Quantum free energy of a triangle of quartic wells at T = 1/2

With ħ and Boltzmann's constant 1, H = (p_x² + p_y² + p_z²)/2 + V on the whole of space, and V = (1/2)x² + (1/4)xy + (1/4)xz + (1/2)y² + (1/4)yz + (1/2)z² + (1/4)x⁴ + (1/4)y⁴ + (1/4)z⁴. Bound F = −T ln Z, where Z = tr e^(−H/T).

Bounds are rounded outwards (lower ones down, upper ones up), and the gaps between them come from the printed numbers, unless stated otherwise.

Take a Gaussian state centred at 0 with covariances [2/5, −1/25, −1/25; −1/25, 2/5, −1/25; −1/25, −1/25, 2/5] in position and [15/19, 1/19, 1/19; 1/19, 15/19, 1/19; 1/19, 1/19, 15/19] in momentum. By Wick, ⟨x⁴⟩ = 12/25, ⟨y⁴⟩ = 12/25, ⟨z⁴⟩ = 12/25, ⟨x²⟩ = 2/5, ⟨xy⟩ = −1/25, ⟨xz⟩ = −1/25, ⟨y²⟩ = 2/5, ⟨yz⟩ = −1/25 and ⟨z²⟩ = 2/5, so ⟨H⟩ = 45/38 + 3/25 + 3/25 + 3/25 + 1/5 − 1/100 − 1/100 + 1/5 − 1/100 + 1/5 = 4017/1900. The covariances' product has eigenvalues (n + ½)² = 136/475, 154/475, 154/475, and those Bose occupations give the entropy S = Σ[(n + 1)ln(n + 1) − n ln n] ≈ 0.6670. Any state has ⟨H⟩ − TS ≥ F (Gibbs–Bogoliubov), so F ≤ 1.7808.

Oscillator states |n,m,l⟩ of frequencies 3/2, 3/2 and 3/2 have ⟨H⟩ = (1/6)n² + (1/6)m² + (1/6)l² + (5/4)n + (5/4)m + (5/4)l + 15/8, whose lowest values are 1.875, 3.292, 3.292, 3.292, 4.708, 4.708, 4.708. By Peierls's inequality their Boltzmann factors sum to at most Z, so all those with n, m, l ≤ 9 together give F ≤ 1.7868.

From below, V = (3/4)x² + (1/4)xy + (1/4)xz + (3/4)y² + (1/4)yz + (3/4)z² − 3/16 + P with P = (1/4)(x² − 1/2)² + (1/4)(y² − 1/2)² + (1/4)(z² − 1/2)² ≥ 0. Dropping P lowers every level, and leaves a harmonic well with floor −3/16, Hessian [3/2, 1/4, 1/4; 1/4, 3/2, 1/4; 1/4, 1/4, 3/2] and ω² = 5/4, 5/4, 2. The floor plus Σ T ln(2 sinh(ω/2T)), about −0.1875 + 0.5025 + 0.5025 + 0.6766, gives F ≥ 1.4941.

Another split, picked for its gap in a larger basis, is V = 2x² + (1/4)xy + (1/4)xz + 2y² + (1/4)yz + 2z² − 27/4 + P with P = (1/4)(x² − 3)² + (1/4)(y² − 3)² + (1/4)(z² − 3)². Now keep P, and let Π project on the harmonic well's states of few quanta. The levels of ΠHΠ bound F from above. Replacing P by the smaller PΠ(ΠPΠ)⁻¹ΠP (Bazley–Fox) bounds it from below, and changes only finitely many harmonic levels, so the rest sum exactly. Gaps are relative to the estimated mean energy above V's minimum, Δ ≈ 2.12.
quanta | states | F ≥ | F ≤ | gap/Δ | time
1 | 4 | −0.722 | 1.931 | 125% | 0.01 s
2 | 10 | 0.855 | 1.795 | 44% | 0.02 s
3 | 20 | 1.673 | 1.770 | 4.6% | 0.02 s
4 | 35 | 1.7560 | 1.7631 | 0.33% | 0.04 s
6 | 84 | 1.76080 | 1.76111 | 0.015% | 0.1 s
8 | 165 | 1.760916 | 1.760937 | 0.00099% | 0.3 s
11 | 364 | 1.7609226 | 1.7609232 | 2.8×10⁻⁵% | 1 s
With 20 states the first levels lie in [1.84, 1.87], [3.16, 3.18], [3.16, 3.18], [3.42, 3.44], [3.56, 4.77], [3.57, 4.77], [3.57, 4.91]. With the first split, 84 states would leave an unrounded gap of 0.068% of Δ. That split's harmonic bound beats the first row's lower bound.

These are the bounds on F over a range of temperatures, with each simple method's parameters chosen anew.
T | harmonic: F ≥ | 364 states | Gaussian: F ≤ | Peierls: F ≤
1 | 0.606 | [1.059, 1.060] | 1.113 | 1.111
1/2 | 1.494 | [1.760, 1.761] | 1.781 | 1.787
1/4 | 1.633 | [1.851, 1.852] | 1.866 | 1.873
1/8 | 1.641 | [1.854, 1.855] | 1.866 | 1.873